Order of two Bloch levels at X in a tetragonal lattice with space group P4/m

A particle in the infinite continuum has H = −∇² + V, with

V = 0.8 C₁ − 1.5 C₂ + 0.2 C₃
C₁ = cos x + cos y
C₂ = cos x cos y cos z
C₃ = cos(2x + y) + cos(x − 2y)

The coordinates are the phases bᵢ·r of the cell's reciprocal basis, so ∇² = ∂x² + ∂y² + 1.5∂z², with energies in units of ħ²b₁²/2m. Reciprocal vectors G = (h, j, l) have integer entries, and |G|² = h² + j² + 1.5l².

At Bloch vector k = (1/2, 0, 0), sector A is even under (x, y, z) → (x, y, −z), and odd under (−x, −y, −z). Sector B is even under (−x, −y, z) and (x, y, −z). Bound their lowest levels, E_A and E_B, and Δ = E_B − E_A.

Bounds are rounded outwards (lower ones down, upper ones up). Percentages and bounds on Δ come from the printed numbers.

Term by term, V ≥ v = −(0.8×2 + 1.5×1 + 0.2×2) = −3.5.

Sector A has symmetrized waves of kinetic energy 0.25, 1.25, 1.25, …, of which 20 are needed.

function | kinetic energy t | mean square
f₁ = sin(x/2) | 0.25 | 1/2
f₂ = sin(x/2 + y) | 1.25 | 1/2
f₃ = sin(x/2 − y) | 1.25 | 1/2
f₄ = sin(x/2) cos z | 1.75 | 1/4
f₅ = sin(3x/2) | 2.25 | 1/2
f₆ = sin(x/2 + y) cos z | 2.75 | 1/4
f₇ = sin(x/2 − y) cos z | 2.75 | 1/4
f₈ = sin(3x/2 + y) | 3.25 | 1/2
f₉ = sin(3x/2 − y) | 3.25 | 1/2
f₁₀ = sin(3x/2) cos z | 3.75 | 1/4
f₁₁ = sin(x/2 + 2y) | 4.25 | 1/2
f₁₂ = sin(x/2 − 2y) | 4.25 | 1/2
f₁₃ = sin(3x/2 + y) cos z | 4.75 | 1/4
f₁₄ = sin(3x/2 − y) cos z | 4.75 | 1/4
f₁₅ = sin(x/2 − 2y) cos z | 5.75 | 1/4
f₁₆ = sin(3x/2 − 2y) | 6.25 | 1/2
f₁₇ = sin(5x/2 + y) | 7.25 | 1/2
f₁₈ = sin(3x/2 + 2y) cos z | 7.75 | 1/4
f₁₉ = sin(x/2 − 3y) | 9.25 | 1/2
f₂₀ = sin(5x/2 + 2y) | 10.25 | 1/2

C₁f₁ = −(1/2) f₁ + (1/2) f₂ + (1/2) f₃ + (1/2) f₅
C₂f₁ = −(1/4) f₆ − (1/4) f₇ + (1/4) f₁₃ + (1/4) f₁₄
C₃f₁ = −(1/2) f₈ − (1/2) f₁₂ + (1/2) f₁₆ + (1/2) f₁₇
Vf₁ = −0.4 f₁ + 0.4 f₂ + 0.4 f₃ + 0.4 f₅ + 0.375 f₆ + 0.375 f₇ − 0.1 f₈ − 0.1 f₁₂ − 0.375 f₁₃ − 0.375 f₁₄ + 0.1 f₁₆ + 0.1 f₁₇
C₁f₂ = (1/2) f₁ − (1/2) f₃ + (1/2) f₈ + (1/2) f₁₁
C₂f₂ = −(1/4) f₄ + (1/4) f₁₀ − (1/4) f₁₅ + (1/4) f₁₈
C₃f₂ = −(1/2) f₅ + (1/2) f₉ − (1/2) f₁₉ + (1/2) f₂₀
Vf₂ = 0.4 f₁ − 0.4 f₃ + 0.375 f₄ − 0.1 f₅ + 0.4 f₈ + 0.1 f₉ − 0.375 f₁₀ + 0.4 f₁₁ + 0.375 f₁₅ − 0.375 f₁₈ − 0.1 f₁₉ + 0.1 f₂₀

So f₁ has energy θ = 0.25 − 0.4 = −0.15, and squared couplings (after normalization) w₂ = 0.4² = 0.16, w₃ = 0.4² = 0.16, w₅ = 0.4² = 0.16, w₆ = 0.375²/2 = 0.0703125, w₇ = 0.375²/2 = 0.0703125, w₈ = 0.1² = 0.01, w₁₂ = 0.1² = 0.01, w₁₃ = 0.375²/2 = 0.0703125, w₁₄ = 0.375²/2 = 0.0703125, w₁₆ = 0.1² = 0.01 and w₁₇ = 0.1² = 0.01. Orthogonal to f₁ and f₂, H ≥ t + v ≥ 1.25 − 3.5 = −2.25. So E = −2.41 is a lower bound if the Schur complement of H − E on f₁ and f₂ is nonnegative. Each other function lowers that by at most the product of its couplings over t + v − E, which leaves 1/2 × [[a, b], [b, c]], with
a = 2.26 − 0.16/0.16 − 0.16/1.16 − 0.140625/1.66 − 0.01/2.16 − 0.01/3.16 − 0.140625/3.66 − 0.01/5.16 − 0.01/6.16 ≥ 0.987
c = 3.66 − 0.16/0.16 − 0.0703125/0.66 − 0.01/1.16 − 0.17/2.16 − 0.0703125/2.66 − 0.16/3.16 − 0.0703125/4.66 − 0.0703125/6.66 − 0.01/8.16 − 0.01/9.16 ≥ 2.361
|b| = |0.4 + 0.16/0.16 + 0.04/1.16 + 0.04/2.16| ≤ 1.454
As a > 0 and ac ≥ b², E_A ≥ −2.41. From above, f₁ + u f₂ has energy (−0.15 + 0.8 u + 1.25 u²)/(1 + u²), and u = −0.27 gives E_A ≤ −0.25.

Sector B starts at t = 0.25, 1.25, 1.25, …, of which 20 are needed.

function | t | mean square
g₁ = cos(x/2) | 0.25 | 1/2
g₂ = cos(x/2 + y) | 1.25 | 1/2
g₃ = cos(x/2 − y) | 1.25 | 1/2
g₄ = cos(x/2) cos z | 1.75 | 1/4
g₅ = cos(3x/2) | 2.25 | 1/2
g₆ = cos(x/2 + y) cos z | 2.75 | 1/4
g₇ = cos(x/2 − y) cos z | 2.75 | 1/4
g₈ = cos(3x/2 + y) | 3.25 | 1/2
g₉ = cos(3x/2 − y) | 3.25 | 1/2
g₁₀ = cos(3x/2) cos z | 3.75 | 1/4
g₁₁ = cos(x/2 + 2y) | 4.25 | 1/2
g₁₂ = cos(x/2 − 2y) | 4.25 | 1/2
g₁₃ = cos(3x/2 + y) cos z | 4.75 | 1/4
g₁₄ = cos(3x/2 − y) cos z | 4.75 | 1/4
g₁₅ = cos(x/2 − 2y) cos z | 5.75 | 1/4
g₁₆ = cos(3x/2 − 2y) | 6.25 | 1/2
g₁₇ = cos(5x/2 + y) | 7.25 | 1/2
g₁₈ = cos(3x/2 + 2y) cos z | 7.75 | 1/4
g₁₉ = cos(x/2 − 3y) | 9.25 | 1/2
g₂₀ = cos(5x/2 + 2y) | 10.25 | 1/2

C₁g₁ = (1/2) g₁ + (1/2) g₂ + (1/2) g₃ + (1/2) g₅
C₂g₁ = (1/4) g₆ + (1/4) g₇ + (1/4) g₁₃ + (1/4) g₁₄
C₃g₁ = (1/2) g₈ + (1/2) g₁₂ + (1/2) g₁₆ + (1/2) g₁₇
Vg₁ = 0.4 g₁ + 0.4 g₂ + 0.4 g₃ + 0.4 g₅ − 0.375 g₆ − 0.375 g₇ + 0.1 g₈ + 0.1 g₁₂ − 0.375 g₁₃ − 0.375 g₁₄ + 0.1 g₁₆ + 0.1 g₁₇
C₁g₂ = (1/2) g₁ + (1/2) g₃ + (1/2) g₈ + (1/2) g₁₁
C₂g₂ = (1/4) g₄ + (1/4) g₁₀ + (1/4) g₁₅ + (1/4) g₁₈
C₃g₂ = (1/2) g₅ + (1/2) g₉ + (1/2) g₁₉ + (1/2) g₂₀
Vg₂ = 0.4 g₁ + 0.4 g₃ − 0.375 g₄ + 0.1 g₅ + 0.4 g₈ + 0.1 g₉ − 0.375 g₁₀ + 0.4 g₁₁ − 0.375 g₁₅ − 0.375 g₁₈ + 0.1 g₁₉ + 0.1 g₂₀

Here θ = 0.25 + 0.4 = 0.65, and w₂ = 0.4² = 0.16, w₃ = 0.4² = 0.16, w₅ = 0.4² = 0.16, w₆ = 0.375²/2 = 0.0703125, w₇ = 0.375²/2 = 0.0703125, w₈ = 0.1² = 0.01, w₁₂ = 0.1² = 0.01, w₁₃ = 0.375²/2 = 0.0703125, w₁₄ = 0.375²/2 = 0.0703125, w₁₆ = 0.1² = 0.01 and w₁₇ = 0.1² = 0.01. Keeping g₁ and g₂, with E = −2.35 below 1.25 − 3.5:
a = 3 − 0.16/0.1 − 0.16/1.1 − 0.140625/1.6 − 0.01/2.1 − 0.01/3.1 − 0.140625/3.6 − 0.01/5.1 − 0.01/6.1 ≥ 1.116
c = 3.6 − 0.16/0.1 − 0.0703125/0.6 − 0.01/1.1 − 0.17/2.1 − 0.0703125/2.6 − 0.16/3.1 − 0.0703125/4.6 − 0.0703125/6.6 − 0.01/8.1 − 0.01/9.1 ≥ 1.685
|b| = |0.4 − 0.16/0.1 − 0.04/1.1 − 0.04/2.1| ≤ 1.256
As a > 0 and ac ≥ b², E_B ≥ −2.35. From above, g₁ + u g₂ has energy (0.65 + 0.8 u + 1.25 u²)/(1 + u²), and u = −0.5 gives E_B ≤ 0.45.

So far −2.1 ≤ Δ ≤ 2.86, which leaves the order open. Now let P project on a sector's n functions of least kinetic energy, listed above or not. Ritz's upper bound ignores the rest. Schur's lower bound keeps the couplings to them, but lowers V to −3.5 among them. Aronszajn's lowers W = V + 3.5 ≥ 0 to WP(PWP)⁻¹PW, and also bounds the second level, which Temple's inequality needs.

sector | n | Ritz (upper) | Schur | Aronszajn | Temple | (upper − best lower)/splitting | time
A | 1 | −0.15 | −2.42 | −2.30 | no bound | 229% | 4 ms
A | 3 | −0.41 | −1.83 | −1.77 | no bound | 145% | 3 ms
A | 7 | −0.55 | −1.06 | −0.92 | −2.64 | 39% | 4 ms
A | 16 | −0.677 | −0.719 | −0.714 | −0.817 | 3.9% | 6 ms
A | 38 | −0.7006 | −0.7031 | −0.7029 | −0.7174 | 0.25% | 9 ms
A | 86 | −0.702490 | −0.702510 | −0.702509 | −0.702755 | 0.0020% | 21 ms
B | 1 | 0.65 | −2.37 | −2.28 | no bound | 313% | 4 ms
B | 3 | 0.41 | −1.80 | −1.76 | no bound | 231% | 5 ms
B | 7 | 0.30 | −0.55 | −0.37 | no bound | 71% | 5 ms
B | 16 | 0.247 | 0.223 | 0.225 | 0.088 | 2.3% | 7 ms
B | 38 | 0.23541 | 0.23475 | 0.23477 | 0.22375 | 0.068% | 10 ms
B | 86 | 0.2349197 | 0.2349133 | 0.2349134 | 0.2346941 | 0.00067% | 24 ms

Hence 0.9374034 ≤ Δ ≤ 0.9374287, and A is lower. Among all the levels at this k (uncertified), E_A is band 1 and E_B is band 2.

First-order perturbation theory gives Δ = 0.8. Second order gives −0.15 − 0.32/1 − 0.16/2 − 0.140625/2.5 − 0.01/3 − 0.01/4 − 0.140625/4.5 − 0.01/6 − 0.01/7 ≈ −0.6464 for A, which is provably too high, by about 6.0% of |Δ|. For B it gives 0.65 − 0.32/1 − 0.16/2 − 0.140625/2.5 − 0.01/3 − 0.01/4 − 0.140625/4.5 − 0.01/6 − 0.01/7 ≈ 0.1536, which is provably too low, by about 8.7% of |Δ|.

Against E_B ≈ 0.2349, at n = 7 the Ritz value, 0.2929, is 0.0580 too high and the Schur bound, −0.5405, is 0.7754 too low. The omitted part of the state has mean kinetic energy 4.5 and mean potential −0.8 (uncertified), where the bound assumes −3.5. Giving every omitted function the least of their kinetic energies, 3.25, makes the Schur bound −0.6984, which multiplies its error by 1.2.